Proving the ground-state spin of a seven-site cluster with 12 bonds as a hopping varies

The seven sites have one orbital each, and the 12 bonds are 1–2–3–4–5–6, 1–3, 1–4, 1–5, 1–7, 2–5, 3–6 and 4–7. The Hamiltonian is H = −t Σ hᵢⱼ + U Σ nᵢ↑nᵢ↓, where hᵢⱼ = Σσ (c†ᵢσ cⱼσ + h.c.) hops along a bond. Here t = −1 and U = 6, so energies are in units of |t|.

Let H(λ) be this Hamiltonian with the hopping on 1–7 multiplied by λ. E(S) is the finite model's lowest energy with four electrons and total spin S. Which spin is lowest at each point of 1 ≤ λ ≤ 2?

Lower bounds are rounded down, intervals where the spin is proved are rounded inwards, and those that contain a crossing outwards. Percentages come from the printed intervals.

Values on a grid prove nothing in between, but each E is a minimum of functions linear in λ, and so is concave. It therefore lies above the chord through any two lower bounds, between their points, and below the straight line ⟨H(λ)⟩ of any one trial state, whose slope is that state's hopping energy on the scaled bonds per unit λ. The lower bounds below come from verified Cholesky factorizations (the numbers of multiplets are 196 for S = 0 and 210 for S = 1; 0.08 s in all), and the lines from the lowest state at each point, rounded upwards.

λ | E(0) ≥ | line above E(0) | E(1) ≥ | line above E(1) | other spins ≥
1 | −6.1315 | −5.3237 − 0.8076λ | −6.3068 | −5.8863 − 0.4204λ | −4.8278
1.33 | −6.4596 | −4.9627 − 1.1253λ | −6.4630 | −5.7651 − 0.5246λ | −4.9818
1.4 | −6.5397 | −4.9114 − 1.1629λ | −6.5005 | −5.7364 − 0.5457λ | −5.0186
2 | −7.3082 | −4.5522 − 1.3779λ | −6.8791 | −5.4519 − 0.7135λ | −5.3836

The lines above E(0) from λ = 1.4 and 2 meet at λ ≈ 1.6707, at a height of −6.8543. The nearest rival chord, under E(1), is at −6.6713 there and clears both ends too, so S = 0 on that whole interval. Between λ = 1.33 and 1.4, the chord under E(0) minus the line −5.7651 − 0.5246λ above E(1) goes from 0.003218 to −0.04016, which gives S = 1 from 1.33 up to 1.3351. Between λ = 1.4 and 1.33, the chord under E(1) minus the line −4.9114 − 1.1629λ above E(0) goes from 0.03896 to −0.004943, which gives S = 0 from 1.4 down to 1.338. The points were chosen one at a time, each near the middle of a long stretch that was still open. Using every interval's chords and the lines from its two ends, they decide this much:

point added | proved | share of the range left open
1 and 2 | S = 1 on (1, 1.23); S = 0 on (1.47, 2) | 24%
1.4 | S = 1 on (1, 1.317); S = 0 on (1.343, 2) | 2.6%
1.33 | S = 1 on (1, 1.3351); S = 0 on (1.3362, 2) | 0.11%

The triplet and the singlet cross somewhere in 1.3351 ≤ λ ≤ 1.3362. At λ = 1.33 their lines' slopes are −0.5246 and −1.1253, so raising λ favours the singlet.